Weighted Anderson clusters for a spin-(½, 1, ½) Heisenberg strip with three sites, one square and three pentagons per cell

Each cell n ∈ ℤ has spins aₙ, bₙ and cₙ of lengths ½, 1 and ½ (ħ = 1), and

H = Σₙ [2 (aₙ·bₙ + bₙ·aₙ₊₁) − aₙ·cₙ − cₙ·aₙ₊₂ − cₙ·cₙ₊₁].

Bound the ground-state energy per cell, e, by sharing each coupling among its copies in a finite cluster, equally and then optimally.

Gaps and percentage ranges come from the printed, rounded bounds, and the ranges are rounded outwards (lower ends down, upper ends up).

If the translates of K add up to H, then e is at least K's lowest level. All bounds are verified and rounded outwards. On the consecutive sites c₁, a₂, b₂, c₂, a₃ (written c₁…a₃), equal shares give

K = 2 (a₂·b₂ + b₂·a₃) − a₂·c₂ − c₁·a₃ − c₁·c₂.

The sectors of K begin at −3.331 for total spin 0 (3 multiplets), −4.3961 for 1 (6), −2.541 for 2 (4) and 1.25 for 3 (1). So e ≥ −4.397.

On b₁…a₃, equal shares give

K = 2 a₂·b₂ + b₁·a₂ + b₂·a₃ − a₂·c₂ − c₁·a₃ − c₁·c₂.

The sectors of K begin at −3.9034 for total spin 0 (6 multiplets), −3.794 for 1 (13), −3.540 for 2 (11), −2.445 for 3 (5) and 1.25 for 4 (1). So e ≥ −3.904.

The lowest multiplet has ⟨b₁·a₂⟩ = −0.60 and ⟨b₂·a₃⟩ = −0.91. To first order, moving part of a positive coupling to a copy with a higher mean raises the level. Optimizing and rounding gives

K = 2 a₂·b₂ + 2 b₁·a₂ − a₂·c₂ − c₁·a₃ − c₁·c₂.

The sectors of K begin at −3.75 for total spin 0, −3.711 for 1, −3.619 for 2, −3.393 for 3 and 1.25 for 4. So e ≥ −3.75.

Matrix-product states of bond dimension χ give e ≤ −3.488 (χ = 2), −3.518 (χ = 4), −3.542 (χ = 8), −3.548 (χ = 16) and −3.550 (χ = 32 to 48). For 9 of the 17 clusters tried, picked by their results, the table has the lower bound with equal shares, that level's total spin, and the bound with optimized shares. A gap is the distance to −3.550 as a fraction of |e| ≈ 3.550.

cluster | spins | states | equal shares | total spin | gap | optimized | gap | time
c₁…a₃ | 5 | 48 | −4.397 | 1 | 24% | −4.397 | 24% | 0.01 s
b₁…a₃ | 6 | 144 | −3.904 | 0 | 10% | −3.75 | 5.6% | 0.02 s
b₁…b₃ | 7 | 432 | −3.673 | 1 | 3.5% | −3.666 | 3.3% | 0.02 s
b₁…c₃ | 8 | 864 | −3.672 | ½ | 3.4% | −3.664 | 3.2% | 0.05 s
b₁…a₄ | 9 | 1728 | −3.767 | 0 | 6.1% | −3.657 | 3.0% | 0.2 s
a₁…a₄ | 10 | 3456 | −3.845 | ½ | 8.3% | −3.641 | 2.6% | 0.2 s
c₁…c₄ | 10 | 3456 | −3.755 | ½ | 5.8% | −3.635 | 2.4% | 0.4 s
b₁…b₄ | 10 | 5184 | −3.627 | 1 | 2.2% | −3.617 | 1.9% | 0.2 s
b₁…c₄ | 11 | 10368 | −3.628 | ½ | 2.2% | −3.614 | 1.8% | 0.7 s

So −3.614 ≤ e ≤ −3.550. The lower bound comes from the row b₁…c₄, by a separate certificate that is not printed. On b₁…a₄ optimizing gains 0.110. With the rest kept equal, reweighting aₙ·bₙ and bₙ·aₙ₊₁ alone recovers 91% of the unrounded gain; aₙ·cₙ, cₙ·aₙ₊₂ and cₙ·cₙ₊₁ alone, 6% (separate gains need not add up).

On b₁…c₄, the rounded shares below, listed from left to right, prove e ≥ −3.615. This cluster's −3.614 in the table above uses the shares before rounding. At the optimum, some state of the lowest level gives all copies of a term one mean. The means are uncertified.

term | copies' means at equal shares | new shares | common mean at the optimum | trial state
aₙ·bₙ | −0.69, −0.72, −0.78 | 0.55, 1.02, 0.43 | −0.729 | −0.721
bₙ·aₙ₊₁ | −0.78, −0.73, −0.69 | 0.42, 1.02, 0.56 | −0.729 | −0.721
aₙ·cₙ | 0.21, 0.23, 0.23 | −0.44, −0.55, −0.01 | 0.223 | 0.211
cₙ·aₙ₊₂ | 0.23, 0.22 | −0.53, −0.47 | 0.225 | 0.211
cₙ·cₙ₊₁ | 0.25, 0.25, 0.25 | −0.43, 0.29, −0.86 | 0.248 | 0.246

The classical energy is −2.75, so fluctuations deepen it by 29.0 to 31.5%. Linear spin-wave theory gives −3.4916, above [−3.614, −3.550].

With coupling J on aₙ·cₙ, cₙ·aₙ₊₂ and cₙ·cₙ₊₁, the cluster b₁…a₃ has these rounded best shares. The upper bounds use χ ≤ 16.

J | equal-share bound | shares of bₙ·aₙ₊₁ | e ≥ | e ≤
−0.25 | −3.403 | 2, 0 | −3.1875 | −3.060
−0.5 | −3.565 | 2, 0 | −3.375 | −3.219
−1.5 | −4.254 | 2, 0 | −4.125 | −3.884
−2 | −4.612 | 2, 0 | −4.5 | −4.225